The vorticity at which a superconducting disc nucleates in a non-uniform field

The linearized Ginzburg–Landau operator H = (−i∇ − A)² + 4r² acts on the continuum disc r < 1, with ∂ψ/∂r = 0 at r = 1. The field is B = −4 + 12r², so A_φ = −2r + 3r³. Which angular factor e^(imφ) has the lowest level E, and what is E?

Bounds are rounded outwards (lower ones down, upper ones up). Gaps come from the printed numbers.

The enclosed flux is Φ = −2r² + 3r⁴ quanta, and sector m has the potential (m − Φ)²/r² + 4r². Since −1/3 ≤ Φ ≤ 1, any m < −1 or m > 1 has a higher potential everywhere than the nearer of those two, and can't be lowest. Put x = r² and write the radial function as r^|m| f(x). For f > 0 obeying the boundary conditions, a sector's lowest level lies within the range of Hf/f (Barta). When its numerator and denominator are expanded in x^j(1 − x)^(n − j), with n the larger degree, Hf/f is a weighted mean of the ratios of their coefficients. Numerical solutions suggest separating the sectors at 4.

m = 0: Hf = −4x f″ − 4f′ + (8x − 12x² + 9x³)f, with f′(1) = 0.
  f = 3 − 2x + x², f′ = −2 + 2x,
  Hf/f = (8 + 8x − 52x² + 59x³ − 30x⁴ + 9x⁵)/(3 − 2x + x²).
The ratios are 8/3 ≈ 2.67, 48/13 ≈ 3.69, 60/23 ≈ 2.61, 31/21 ≈ 1.48, 4/10 ≈ 0.40, 2/2 ≈ 1.00, all below 4.

m = −1: Hf = −4x f″ − 8f′ − (4 − 14x + 12x² − 9x³)f, with f′(1) = −½f(1).
  f = 10 − 11x + 6x² − x³, f′ = −11 + 12x − 3x²,
  Hf/f = (48 + 40x − 250x² + 310x³ − 185x⁴ + 66x⁵ − 9x⁶)/(10 − 11x + 6x² − x³).
The ratios are 48/10 ≈ 4.80, 328/49 ≈ 6.69, 670/101 ≈ 6.63, 670/113 ≈ 5.93, 365/73 ≈ 5.00, 114/26 ≈ 4.38, 20/4 ≈ 5.00, all above 4.

m = 1: Hf = −4x f″ − 8f′ + (4 + 2x − 12x² + 9x³)f, with f′(1) = −½f(1).
  f = 3 − x, f′ = −1,
  Hf/f = (20 + 2x − 38x² + 39x³ − 9x⁴)/(3 − x).
The ratios are 20/3 ≈ 6.67, 82/11 ≈ 7.45, 88/15 ≈ 5.87, 49/9 ≈ 5.44, 14/2 ≈ 7.00, all above 4.

So the ground state has m = 0. Polynomials fitted to flatten Hf/f about the numerical energies, checked exactly, for it and for m = −1, which lies about 3.36 higher:
degree | E ≥ | E ≤ | m = −1 level ≥ | ≤ | E's gap/splitting | seconds
3 | 1.81 | 2.46 | 4.9 | 6.0 | 0.19 | 0.01
4 | 2.139 | 2.185 | 5.41 | 5.62 | 0.014 | 0.01
6 | 2.1634 | 2.1646 | 5.5203 | 5.5250 | 3.6e-4 | 0.01
8 | 2.164047 | 2.164071 | 5.522618 | 5.522707 | 7.1e-6 | 0.02

The candidate sectors' lowest levels are about 5.523 (m = −1), 2.164 (m = 0) and 6.406 (m = 1).

The lowest sector as B is scaled:
factor | m | lower | upper
0.3 | 0 | 1.9366 | 1.9367
0.55 | 0 | 1.9898 | 1.9899
0.85 | 0 | 2.0947 | 2.0948
1 | 0 | 2.1640 | 2.1641
1.1 | 0 | 2.2164 | 2.2165